Bounds on the lowest ²Σ⁺ and ⁴Π levels of BHeH⁵⁺ (line with spacings R and 2R, R = 1 bohr)

Three electrons move in the continuum around fixed nuclei: B, He and H lie on a line in that order, with spacings R and 2R, where R = 1. In atomic units Ĥ = h₁ + h₂ + h₃ + 1/r₁₂ + 1/r₁₃ + 1/r₂₃, with h = −∇²/2 − 5/r_B − 2/r_He − 1/r_H. Energies omit the nuclear repulsion, 10/1 + 2/2 + 5/3 ≈ 12.667. The point group is C∞v, of whose rotations about the z axis only multiples of 45° are used to sort the states. In each of the sectors ²Σ⁺ (totally symmetric) and ⁴Π (transforming like x), the levels are E₀ ≤ E₁ ≤ …, with each multiplet counted once. Enclose E₀.

Bounds are rounded outwards (lower ones and ρ down, upper ones up). Percentage gaps come from the printed numbers.

The simplest bound unites the centres. With the hydrogen-like g_A = −∇²/2 − 8/r_A, h = (5/8)g_B + (1/4)g_He + (1/8)g_H, so dropping the repulsion and filling each g's shells gives at least −72 for doublets (1s² 2s) and −48 for quartets (1s 2s 2p). The states of h below −1.65 are counted by the eigenvalues above 1 of its Birman–Schwinger kernel. Expanding that in 1950 Sturmians, with a bound on the rest, shows that eigenvalue number 28 is at most 0.979, so there are only 27: 9×σ + 5×π + 3×δ + φ. Gaussian orbitals |i⟩ approximate those, and 2×π + 3×σ more allow for correlation. Bounds on their residuals prove h ≥ Σ eᵢ|i⟩⟨i| − 1.65(1 − P), where P projects on all 34. These are the main ones used below, with their radius about the centre of charge, their mean inverse distance from each kind of centre (which shows where they sit) and their e:

orbital | √⟨r²⟩ | ⟨1/r_B⟩ | ⟨1/r_He⟩ | ⟨1/r_H⟩ | e
1σ | 0.701 | 4.99 | 1.02 | 0.34 | −14.863
2σ | 0.701 | 1.28 | 2.34 | 0.46 | −7.111
1π | 1.08 | 1.33 | 0.93 | 0.35 | −5.177
3σ | 1.48 | 1.33 | 0.65 | 0.29 | −4.654
4σ | 1.4 | 0.92 | 1.06 | 0.66 | −3.772
5σ | 1.8 | 0.68 | 0.94 | 0.53 | −3.274
2π | 1.6 | 0.77 | 0.83 | 0.44 | −3.200
1δ | 1.8 | 0.69 | 0.63 | 0.33 | −2.822
3π | 2.3 | 0.65 | 0.54 | 0.29 | −2.612
1φ | 2.7 | 0.43 | 0.42 | 0.29 | −1.764

Without repulsion a configuration has its bare energy, the sum of its e. Bazley's projection restores part of the repulsion: by Cauchy–Schwarz, 1/r₁₂ is at least the operator that is (Q r₁₂ Q)⁻¹ on a set Q of orbital pairs and 0 elsewhere. One use of it is to split Ĥ into pairs, as half the sum of hᵢ + hⱼ + 2/rᵢⱼ. Each term is then above −19.935 (³Σ⁺) as a triplet and −24.560 (¹Σ⁺) as a singlet. That gives (3/4)(−19.935 − 24.560) ≥ −33.372 for doublets, which have on average 3/2 pairs of each kind, and (3/2)(−19.935) ≥ −29.903 for quartets, whose three pairs are all triplets. With the three projected repulsions kept together, a state with an electron outside P is only known to lie above the other two electrons' bound plus that electron's −1.65. That is a ceiling on the bounds, at −27.055 − 1.65 = −28.705 for doublets and −20.928 − 1.65 = −22.578 for quartets. With all pairs in Q, the sectors with the lowest bounds are:

sector | lowest configuration | bare | configurations | E₀ ≥
²Σ⁺ | (1σ)² 2σ | −14.863 − 14.863 − 7.111 = −36.837 | 1472 | −32.069
²Π | (1σ)² 1π | −14.863 − 14.863 − 5.177 = −34.903 | 2141 | −30.110
²Δ | (1σ)² 1δ | −14.863 − 14.863 − 2.822 = −32.548 | 1619 | ceiling
²Φ | (1σ)² 1φ | −14.863 − 14.863 − 1.764 = −31.490 | 1131 | ceiling
⁴Π | 1σ 2σ 1π | −14.863 − 7.111 − 5.177 = −27.151 | 994 | −24.211
⁴Σ⁺ | 1σ 2σ 3σ | −14.863 − 7.111 − 4.654 = −26.628 | 592 | −23.974
⁴Δ | 1σ 2σ 1δ | −14.863 − 7.111 − 2.822 = −24.796 | 736 | −22.601
⁴Σ⁻ | 1σ (1π)² | −14.863 − 5.177 − 5.177 = −25.217 | 504 | ceiling
⁴Φ | 1σ 2σ 1φ | −14.863 − 7.111 − 1.764 = −23.738 | 510 | ceiling

The next bare energies in ²Σ⁺ are (1σ)² 3σ at −34.380, (1σ)² 4σ at −33.498 and (1σ)² 5σ at −33.000. The next bare energies in ⁴Π are 1σ 2σ 2π at −25.174, 1σ 1π 3σ at −24.694 and 1σ 2σ 3π at −24.586. With Q limited to pairs of the lowest orbitals (35 s in all), the ceiling and the first two levels' bounds are:

orbitals | ²Σ⁺ ceiling | E₀ ≥ | E₁ ≥ | ⁴Π ceiling | E₀ ≥ | E₁ ≥
2 | −29.067 | −32.587 | −32.072 | −22.674 | −26.202 | −24.696
4 | −29.060 | −32.580 | −32.065 | −22.674 | −24.436 | −24.225
5 | −29.017 | −32.529 | −31.140 | −22.666 | −24.423 | −24.217
7 | −29.004 | −32.474 | −30.201 | −22.640 | −24.395 | −24.191
13 | −29.000 | −32.467 | −30.193 | −22.639 | −24.344 | −23.041
18 | −28.979 | −32.422 | −30.145 | −22.624 | −24.324 | −22.917
27 | −28.978 | −32.420 | −30.143 | −22.624 | −24.317 | −22.908
30 | −28.932 | −32.322 | −30.078 | −22.595 | −24.267 | −22.876
34 | −28.705 | −32.069 | −29.801 | −22.578 | −24.211 | −22.839

For a normalized ψ of K symmetrized correlated Gaussians, λ = ⟨Ĥ⟩ is an upper bound and r = (Ĥ − λ)ψ is the residual. If λ < ρ ≤ E₁, then (Ĥ − E₀)(Ĥ − ρ) ≥ 0, which gives Temple's E₀ ≥ λ − ‖r‖²/(ρ − λ). Even with half its kinetic energy, h is certified to stay above −30. So with T the electrons' kinetic energy and any s > 0, Ĥ + c ≥ (T + s)/2 for c = 90 + s/2. Dividing the product by Ĥ + c discounts the residual's short wavelengths, and gives the weighted bound E₀ ≥ λ − μ(ρ + c)/(ρ − λ) for a certified μ ≥ 2⟨r|(T + s)⁻¹|r⟩. Both norms are rounded up far enough to cover the rounding of λ.

²Σ⁺ has ρ = −29.801, s = 20 and c = 100:

K | λ | ‖r‖² | μ | Temple's bound | weighted bound | seconds
4 | −31.361 | 215 | 0.511 | −169.2 | −54.356 | 0.3
8 | −31.573 | 162 | 0.232 | −123.0 | −40.764 | 0.7
16 | −31.667 | 99.1 | 0.0946 | −84.8 | −35.226 | 1.5
32 | −31.709 | 63.9 | 0.0279 | −65.2 | −32.736 | 3.7
64 | −31.721 | 29.2 | 0.00678 | −47.0 | −31.969 | 13
128 | −31.7243 | 15.4 | 0.00139 | −39.74 | −31.7751 | 48
256 | −31.72483 | 8.16 | 0.000218 | −35.97 | −31.73279 | 190

In the last row ρ − λ = 1.92383, so the weighted bound subtracts 0.000218·70.199/1.92383 ≤ 0.00796.

⁴Π has ρ = −22.839, s = 20 and c = 100 (its Gaussians also reach ⁴Φ, which Bazley's bound puts above −22.578):

K | λ | ‖r‖² | μ | Temple's bound | weighted bound | seconds
2 | −23.282 | 192 | 1.03 | −456.7 | −202.686 | 0.2
4 | −23.717 | 135 | 0.367 | −177.5 | −55.970 | 0.4
8 | −23.969 | 98.0 | 0.215 | −110.7 | −38.651 | 1
16 | −24.084 | 61.6 | 0.0819 | −73.6 | −29.160 | 2.6
32 | −24.127 | 39.5 | 0.0299 | −54.8 | −25.919 | 7.0
64 | −24.140 | 24.0 | 0.00812 | −42.6 | −24.622 | 24
128 | −24.144 | 15.5 | 0.00230 | −36.1 | −24.280 | 85

In the last row ρ − λ = 1.305, so the weighted bound subtracts 0.00230·77.161/1.305 ≤ 0.136.

Here are the lower bounds together. In brackets is each one's gap to the best upper bound, relative to the ionization energy (the ion's ground energy, from a separate trial function, less this level's upper bound: −26.756 + 31.724 = 4.968 for ²Σ⁺) and the mean electron repulsion (2.809 for ⁴Π).

method | ²Σ⁺ | ⁴Π
united centres | −72 (811%) | −48 (849%)
bare | −36.837 (103%) | −27.151 (107%)
pairs | −33.372 (33%) | −29.903 (205%)
Bazley, 34 orbitals | −32.069 (6.9%) | −24.211 (2.4%)
Temple | −35.97 (85%) | −36.1 (426%)
weighted | −31.73279 (0.16%) | −24.280 (4.8%)
E₀ ∈ | [−31.73279, −31.72483] | [−24.211, −24.144]

⁴Π − ²Σ⁺ is in [7.51383, 7.58879], and the first row whose bound on ⁴Π proves that order is "bare". Adding at least 12.666 for the centres puts ²Σ⁺ above −19.067, at least 4.905 above separated ground-state B³⁺ + He⁺ + H⁺ (at most −(5 − 5/16)² − 2 ≤ −23.972, by a screened 1s² trial function). Adding at least 12.666 for the centres puts ⁴Π above −11.545, at least 3.455 above separated ground-state B⁴⁺ + He⁺ + H (−25/2 − 2 − 1/2 = −15). The lowest doublet is ²Σ⁺, as the same methods give ²Π ≥ −30.110 and at least −28.705 in every other sector. The lowest quartet is ⁴Π, as the same methods give ⁴Σ⁺ ≥ −23.974, ⁴Δ ≥ −22.601 and at least −22.578 in every other sector. The last trial functions have these means, which are not bounds (Σ runs over the electrons or their pairs, and equivalent centres are averaged):

state | kinetic energy | r₁₂ | Σ1/rᵢⱼ | Σ1/r_B | Σ1/r_He | Σ1/r_H
²Σ⁺ | 25.560 | 0.943 | 4.799 | 10.443 | 4.356 | 1.159
⁴Π | 18.713 | 1.27 | 2.809 | 7.229 | 4.179 | 1.160